E⊗e Jahn–Teller model with spin–orbit splitting and split frequencies: which of two sectors lies lower

A doublet (σz = ±1, σ₊ = σ₋† = |↑⟩⟨↓|) couples to the two circular components a and b of an untruncated vibration. In units of a's quantum,
H = a†a + 1.25b†b + 0.1σz + 0.6(aσ₊ + a†σ₋) + 0.6(b†σ₊ + bσ₋).
E₁ is the lowest energy among the states that H connects to |0,0,↓⟩ (no quanta in a, none in b), and E₂ the same for |0,1,↓⟩. Enclose E₂ − E₁.

Bounds are rounded outwards (lower ones down, upper ones up), and pivots are rounded down. Gaps come from the printed numbers.

First sector. aσ₊ annihilates |0,0,↓⟩, and b†σ₊ and a†σ₋ alternately generate |0,0,↓⟩, |0,1,↑⟩, |1,1,↓⟩, |1,2,↑⟩, |2,2,↓⟩, …. In this chain d(n) = ⟨n|H|n⟩ and β(n) = ⟨n−1|H|n⟩², counting sites from 0.
|j,j,↓⟩: d(2j) = j + 1.25j − 0.1 = 2.25j − 0.1, β(2j) = 0.36j.
|j,j+1,↑⟩: d(2j+1) = j + 1.25(j+1) + 0.1 = 2.25j + 1.35, β(2j+1) = 0.36(j+1).
Thus d = −0.1, 1.35, 2.15, 3.6, 4.4, 5.85, 6.65, 8.1, … and β = 0, 0.36, 0.36, 0.72, 0.72, 1.08, 1.08, 1.44, ….

Second sector. aσ₊ annihilates |0,1,↓⟩, and b†σ₊ and a†σ₋ alternately generate |0,1,↓⟩, |0,2,↑⟩, |1,2,↓⟩, |1,3,↑⟩, |2,3,↓⟩, ….
|j,j+1,↓⟩: d(2j) = j + 1.25(j+1) − 0.1 = 2.25j + 1.15, β(2j) = 0.36j.
|j,j+2,↑⟩: d(2j+1) = j + 1.25(j+2) + 0.1 = 2.25j + 2.6, β(2j+1) = 0.36(j+2).
Thus d = 1.15, 2.6, 3.4, 4.85, 5.65, 7.1, 7.9, 9.35, … and β = 0, 0.72, 0.36, 1.08, 0.72, 1.44, 1.08, 1.8, ….

In the first sector, ψ = (50, −20, 5, −1) has Σψ² = 2926 and Σdψ² = −250 + 540 + 53.75 + 3.6 = 347.35, and the links subtract 2(1000√0.36 + 100√0.36 + 5√0.72) ≥ 1328.4, so ⟨H⟩ ≤ (347.35 − 1328.4)/2926 ≤ −0.335. For any weight q > 0, a link can lower the energy by at most qψ(n)² + (β/q)ψ(n−1)², by a completed square. So H ≥ diag R, with R(n) = d(n) − q(n) − β(n+1)/q(n+1) and q(0) = 0. In the second sector, q(2j) = 1.25j and q(2j+1) = 1.25(j+2) give
R(2j) = 2.25j + 1.15 − 1.25j − 0.288 = j + 0.862,
R(2j+1) = 2.25j + 2.6 − 1.25(j+2) − 0.288 = j − 0.188.
Beyond site 3, R(n) ≥ R(5) = 1.812 ≥ x = 0.73, so there the pivots of H − x, eliminated inwards by p(n) = d(n) − x − β(n+1)/p(n+1), are at least q(n). From q(4) = 2.5, rounding down:
p(3): 4.12 − 0.72/2.5 → 3.832
p(2): 2.67 − 1.08/3.832 → 2.388
p(1): 1.87 − 0.36/2.388 → 1.719
p(0): 0.42 − 0.72/1.719 → 0.001
All are positive, so E₂ ≥ 0.73 > −0.335 ≥ E₁.

Conversely, for E₂, ψ = (50, −25, 6, −2) has Σψ² = 3165 and Σdψ² = 2875 + 1625 + 122.4 + 19.4 = 4641.8, and the links subtract 2(1250√0.72 + 150√0.36 + 12√1.08) ≥ 2326.2, so ⟨H⟩ ≤ (4641.8 − 2326.2)/3165 ≤ 0.732. For E₁, q(2j) = 1.6j and q(2j+1) = 1.6(j+1) give
R(2j) = 2.25j − 0.1 − 1.6j − 0.225 = 0.65j − 0.325,
R(2j+1) = 2.25j + 1.35 − 1.6(j+1) − 0.225 = 0.65j − 0.475.
Beyond site 3, R(n) ≥ R(5) = 0.825 ≥ x = −0.337, and from q(4) = 3.2:
p(3): 3.937 − 0.72/3.2 → 3.712
p(2): 2.487 − 0.72/3.712 → 2.293
p(1): 1.687 − 0.36/2.293 → 1.53
p(0): 0.237 − 0.36/1.53 → 0.001
Hence 1.065 ≤ E₂ − E₁ ≤ 0.732 + 0.337 = 1.069.

With more digits, and the two gaps' sum relative to the splitting of about 1.07:
last site kept | E₁ | E₂ | both gaps/splitting | decided | time
1 | [−0.345, −0.316] | [0.702, 0.759] | 0.080 | yes | 5 ms
2 | [−0.3359, −0.3339] | [0.7308, 0.7341] | 0.0050 | yes | 6 ms
3 | [−0.33554, −0.33543] | [0.73096, 0.73121] | 3.4e-4 | yes | 7 ms
4 | [−0.3355050, −0.3355015] | [0.7310783, 0.7310859] | 1.0e-5 | yes | 7 ms
So 1.066579 ≤ E₂ − E₁ ≤ 1.066591 from the last row, against 1.25 without the coupling. The last row's upper states have ⟨a†a⟩ ≈ 0.00952, ⟨b†b⟩ ≈ 0.142 and ⟨σz⟩ ≈ −0.735, against ⟨a†a⟩ ≈ 0.0130, ⟨b†b⟩ ≈ 1.21 and ⟨σz⟩ ≈ −0.611 (uncertified).

With the couplings scaled by λ:
λ | E₂ − E₁
0.25 | [1.23, 1.24]
0.5 | [1.19, 1.20]
0.75 | [1.13, 1.14]
1 | [1.06, 1.07]
1.25 | [0.995, 0.996]
1.5 | [0.925, 0.926]
2 | [0.792, 0.793]